Two-electron density-matrix bounds for H₂CB with C–H at 1.6 Å, (9e, 10o)

The model geometry is planar C2v, with these bond lengths in Å: B–C 1.39; each C–H 1.10. Angle: H1–C–H2 117°. From there C–H1 and C–H2 are set to 1.6 Å, the pieces moving rigidly. H is the Coulomb Hamiltonian of 9 electrons in the 10 natural orbitals of a ²A₁ CASSCF/def2-SVP solution, with 2 inner orbitals (2 a₁) kept full. This finite model is defined by its integrals in double precision, and its lower bounds say nothing about the continuum.

Orbitals (C2v labels; main atomic weights):
1 (a₁): σ(B–C); C 2s 41%, B 2s 27%, B 2p 15%
2 (b₁): π(B–C); C 2p 57%, B 2p 43%
3 (a₁): σ(C–H); H 1s 41%, C 2p 40%
4 (b₂): σ(C–H); H 1s 47%, C 2p 45%
5 (a₁): on B; B 2p 51%, B 2s 44%
6 (a₁): σ*(C–H); H 1s 54%, C 2s 22%
7 (b₁): π*(B–C); B 2p 56%, C 2p 43%
8 (b₂): σ*(C–H); H 1s 52%, C 2p 36%
9 (b₂): mixed; B 2p 73%, C 2p 17%, non-valence 10%
10 (a₁): σ*(B–C); B 2p 30%, B 2s 24%, C 2p 22%

The determinant Φ with occupations |2222100000⟩ and unpaired spins up lies at −63.3539 hartree. E is H's lowest doublet eigenvalue, in millihartree (mEh) from there, and −E will be called the correlation energy. How closely does each positivity condition bound E, and what does it forbid?

Energy bounds are rounded outwards (lower ones down, upper ones up). The gaps and percentages that follow come from the printed numbers, and are rounded down where marked ≥.

⟨H⟩ is linear in the one- and two-electron density matrices (the moments), so its minimum under conditions that every state obeys is a lower bound, here certified in interval arithmetic. The minimizing moments are called the optimum. With annihilators a, occupations n = a†a and their total N, ⟨B†B⟩ ≥ 0 for any linear combination B of monomials aa (D), a†a† (Q) or a†a (G). For aaa (T1) or a†aa (T2), the three-electron terms cancel in ⟨B†B + BB†⟩ ≥ 0. With S_z = S = 1/2, the sum rules are ⟨X(N↑ − 5)⟩ = ⟨X(N↓ − 4)⟩ = ⟨XS₊⟩ = 0 for X = 1 or a†a. They fix 10 ↑↑, 20 ↑↓ and 6 ↓↓ electron pairs, and 10, 30 and 15 hole pairs. The 2,144 distinct moments fill blocks of these sizes.
operators | A₁ | A₂ | B₁ | B₂
D, Q, ΔS_z = 0 | 38 | 12 | 20 | 30
D, Q, ΔS_z = ±1 | 14 | 6 | 10 | 15
G, ΔS_z = 0 | 76 | 24 | 40 | 60
G, ΔS_z = ±1 | 38 | 12 | 20 | 30
T1, ΔS_z = ±1/2 | 135 | 90 | 96 | 129
T1, ΔS_z = ±3/2 | 30 | 30 | 26 | 34
T2, ΔS_z = ±1/2 | 455 | 270 | 308 | 417
T2, ΔS_z = ±3/2 | 135 | 90 | 96 | 129

H couples Φ by V = 150 mEh to a function with occupations |2211110100⟩ that lies Δ = 982 above it, so those two alone reach about Δ/2 − √(V² + Δ²/4) = −22. Full CI (7,084 ²A₁ functions) gives a state Ψ with the leading weights |2222100000⟩ 0.851, |2211110100⟩ 0.030, |2022102000⟩ 0.021, |2220100200⟩ 0.016, |2202120000⟩ 0.014, |2122101000⟩ 0.0095 and occupations 1.976, 1.915, 1.911, 1.899, 1.001, 0.094, 0.085, 0.083, 0.019, 0.017. Another doublet lies only about 67 mEh higher, so an optimum may resemble a mixture of states more than Ψ. Ψ proves E ≤ −155.157 and is numerically exact, so a lower bound's gap to that is its own slack. Among cheaper upper bounds, CISD (199 functions) gives −138.5, CISDT (1,037 functions) gives −142.1 and CISDTQ (3,013 functions) gives −154.30, with excitations counted by orbital occupations.

In the ladder, Pauli caps each spin orbital at one electron. An eigenvalue is the least value of a condition's mean square over B with coefficients of norm 1, and the last column has those below −10⁻⁵ of the next two conditions, at each optimum.
conditions | E ≥ | gap | gap over −E | seconds | eigenvalues
D | −4384 | 4228.843 | 2726% | 6.2 | Q −3.0, G −14
D+Pauli | −3509 | 3353.843 | 2162% | 7.1 | Q −1.0, G −5.7
DQ | −1774 | 1618.843 | 1043% | 7.4 | G −3.0, T1 −0.49
DG | −203.6 | 48.443 | 31% | 8.7 | Q −0.071, T1 −0.073
DQG | −196.5 | 41.343 | 27% | 8.7 | T1 −0.021, T2 −0.031
DQG+T1 | −174.91 | 19.753 | 13% | 18 | T2 −0.011
DQG+T2 | −156.906 | 1.749 | 1.1% | 120 | T1 −0.00003
DQG+T1+T2 | −156.906 | 1.749 | 1.1% | 151 | –

D alone lets orbital 3 [σ(C–H)] hold 3.87 electrons, and Pauli closes 21% of the D gap.

The D+Pauli optimum violates Q, for example on orbitals 1 [σ(B–C)] and 5 [on B]. For B = a†₁↑a†₅↑, B†B = (1−n₁↑)(1−n₅↑) = 1 − n₁↑ − n₅↑ + n₁↑n₅↑ has the rounded mean 0.000 in Ψ, but −0.946 in that optimum. In all, Q closes 52% of the D+Pauli gap. Imposing this inequality alone gives E ≥ −3435, or 4.3% of the gain from Q. All of Q on these 2 orbitals gives E ≥ −3208, or 17% of that gain.

The DQ optimum violates G, for example on orbitals 2 [π(B–C)] and 7 [π*(B–C)]. For B = a†₂↑a₇↑, B†B = (1−n₂↑)n₇↑ = n₇↑ − n₂↑n₇↑ has the mean 0.036 in Ψ, but −1.274 in that optimum. In all, G closes 97% of the DQ gap. Imposing this inequality alone gives E ≥ −1766, or 0.5% of the gain from G. All of G on these 2 orbitals gives E ≥ −1760, or 0.9% of that gain.

The DG optimum violates Q, for example on orbitals 1 [σ(B–C)], 4 [σ(C–H)] and 8 [σ*(C–H)]. Take B₁ = a†₈↑a†₈↓, B₂ = a†₄↑a†₄↓ and B₃ = a†₁↑a†₁↓.
rounded mean of | Ψ | DG
B₁†B₁ = (1−n₈↑)(1−n₈↓) = 1 − n₈↑ − n₈↓ + n₈↑n₈↓ | 0.939 | 0.919
B₂†B₂ = (1−n₄↑)(1−n₄↓) = 1 − n₄↑ − n₄↓ + n₄↑n₄↓ | 0.027 | 0.030
B₃†B₃ = (1−n₁↑)(1−n₁↓) = 1 − n₁↑ − n₁↓ + n₁↑n₁↓ | 0.004 | 0.013
B₁†B₂ = a₈↓a₈↑a†₄↑a†₄↓ = a†₄↑a†₄↓a₈↓a₈↑ | −0.128 | −0.157
B₁†B₃ = a₈↓a₈↑a†₁↑a†₁↓ = a†₁↑a†₁↓a₈↓a₈↑ | −0.025 | −0.106
B₂†B₃ = a₄↓a₄↑a†₁↑a†₁↓ = a†₁↑a†₁↓a₄↓a₄↑ | 0.004 | 0.003
For B = B₁ + 3B₂ + 3B₃, the last column gives ⟨B†B⟩ = 0.919 + 9×0.030 + 9×0.013 − 6×0.157 − 6×0.106 + 18×0.003 = −0.218, against 0.372 in Ψ. In all, Q closes 15% of the DG gap. Imposing this 3×3 block alone gives E ≥ −203.3, or 4.2% of the gain from Q. All of Q on these 3 orbitals gives E ≥ −203.2, or 5.6% of that gain.

The DQG optimum violates T1, for example on orbitals 2 [π(B–C)] and 7 [π*(B–C)]. For B = a₇↑a₂↓a₂↑ (braces are anticommutators), {B†, B} = n₂↑n₂↓n₇↑ + (1−n₂↑)(1−n₂↓)(1−n₇↑) = 1 − n₂↑ − n₂↓ − n₇↑ + n₂↑n₂↓ + n₂↑n₇↑ + n₂↓n₇↑ has the mean 0.002 in Ψ, but −0.009 in that optimum. In all, T1 closes 52% of the DQG gap. Imposing this inequality alone gains next to nothing. All of T1 on these 2 orbitals gives E ≥ −196.3, or 0.9% of the gain from T1.

The DQG optimum violates T2, for example on orbitals 3 [σ(C–H)] and 5 [on B]. For B = a†₃↓a₅↓a₅↑, {B†, B} = (1−n₃↓)n₅↑n₅↓ + n₃↓(1−n₅↑)(1−n₅↓) = n₃↓ − n₃↓n₅↑ − n₃↓n₅↓ + n₅↑n₅↓ has the mean 0.005 in Ψ, but −0.006 in that optimum. In all, T2 closes 96% of the DQG gap. Imposing this inequality alone gains next to nothing. All of T2 on these 2 orbitals gains next to nothing.

The DQG+T1 optimum violates T2, for example on orbitals 2 [π(B–C)], 3 [σ(C–H)], 5 [on B], 6 [σ*(C–H)] and 7 [π*(B–C)]. Take B₁ = a†₅↑a₇↓a₅↓, B₂ = a†₆↑a₇↓a₃↓ and B₃ = a†₇↑a₇↓a₂↓.
rounded mean of | Ψ | DQG+T1
{B₁†, B₁} = (1−n₅↑)n₅↓n₇↓ + n₅↑(1−n₅↓)(1−n₇↓) = n₅↑ − n₅↑n₅↓ − n₅↑n₇↓ + n₅↓n₇↓ | 0.9464 | 0.9217
{B₂†, B₂} = n₃↓(1−n₆↑)n₇↓ + (1−n₃↓)n₆↑(1−n₇↓) | 0.0546 | 0.0588
{B₃†, B₃} = n₂↓(1−n₇↑)n₇↓ + (1−n₂↓)n₇↑(1−n₇↓) | 0.0131 | 0.0120
{B₁†, B₂} = −[n₇↓ + (1−n₇↓)]a†₅↓a†₆↑a₅↑a₃↓ = −a†₅↓a†₆↑a₅↑a₃↓ | 0.0122 | 0.0116
{B₁†, B₃} = −[n₇↓ + (1−n₇↓)]a†₅↓a†₇↑a₅↑a₂↓ = −a†₅↓a†₇↑a₅↑a₂↓ | −0.0805 | −0.0948
{B₂†, B₃} = −[n₇↓ + (1−n₇↓)]a†₃↓a†₇↑a₆↑a₂↓ = −a†₃↓a†₇↑a₆↑a₂↓ | −0.0121 | −0.0164
For B = B₁ + 2B₂ + 8B₃, the last column gives ⟨B†B + BB†⟩ = 0.9217 + 4×0.0588 + 64×0.0120 + 4×0.0116 − 16×0.0948 − 32×0.0164 = −0.0703, against 0.3768 in Ψ. In all, T2 closes 91% of the DQG+T1 gap. Imposing this 3×3 block alone gains next to nothing. All of T2 on these 5 orbitals gives E ≥ −174.83, or 0.4% of the gain from T2.

The optima's moments, here and above, are uncertified. In this selection, n with no arrow counts both spins, and S is an orbital's spin.
rounded mean of | Ψ | DQG+T1+T2 | DQG+T1 | DQG | DQ
n₁ | 1.976 | 1.974 | 1.966 | 1.959 | 1.035
n₂ | 1.915 | 1.910 | 1.865 | 1.827 | 1.002
n₃ | 1.911 | 1.908 | 1.898 | 1.892 | 1.019
n₄ | 1.899 | 1.896 | 1.886 | 1.888 | 1.009
n₅ | 1.001 | 1.002 | 1.016 | 1.031 | 1.000
n₆ | 0.094 | 0.097 | 0.115 | 0.118 | 0.932
n₇ | 0.085 | 0.089 | 0.093 | 0.104 | 0.946
n₈ | 0.083 | 0.086 | 0.109 | 0.113 | 0.867
n₉ | 0.019 | 0.020 | 0.032 | 0.043 | 0.703
n₁₀ | 0.017 | 0.017 | 0.020 | 0.026 | 0.485
a†₇↑a†₇↓a₂↓a₂↑ | −0.149 | −0.150 | −0.150 | −0.142 | −0.106
a†₈↑a†₈↓a₄↓a₄↑ | −0.128 | −0.129 | −0.141 | −0.145 | −0.256
a†₆↑a†₆↓a₃↓a₃↑ | −0.121 | −0.122 | −0.130 | −0.134 | −0.059
S₆·S₈ | −0.024 | −0.025 | −0.024 | −0.022 | 0.052
S₃·S₄ | −0.024 | −0.024 | −0.023 | −0.022 | −0.251

So −156.906 ≤ E ≤ −155.157. CISD provably holds at least 138.5/196.5 ≥ 70.4% of the correlation energy by DQG, and 138.5/156.906 ≥ 88.2% by DQG+T1+T2.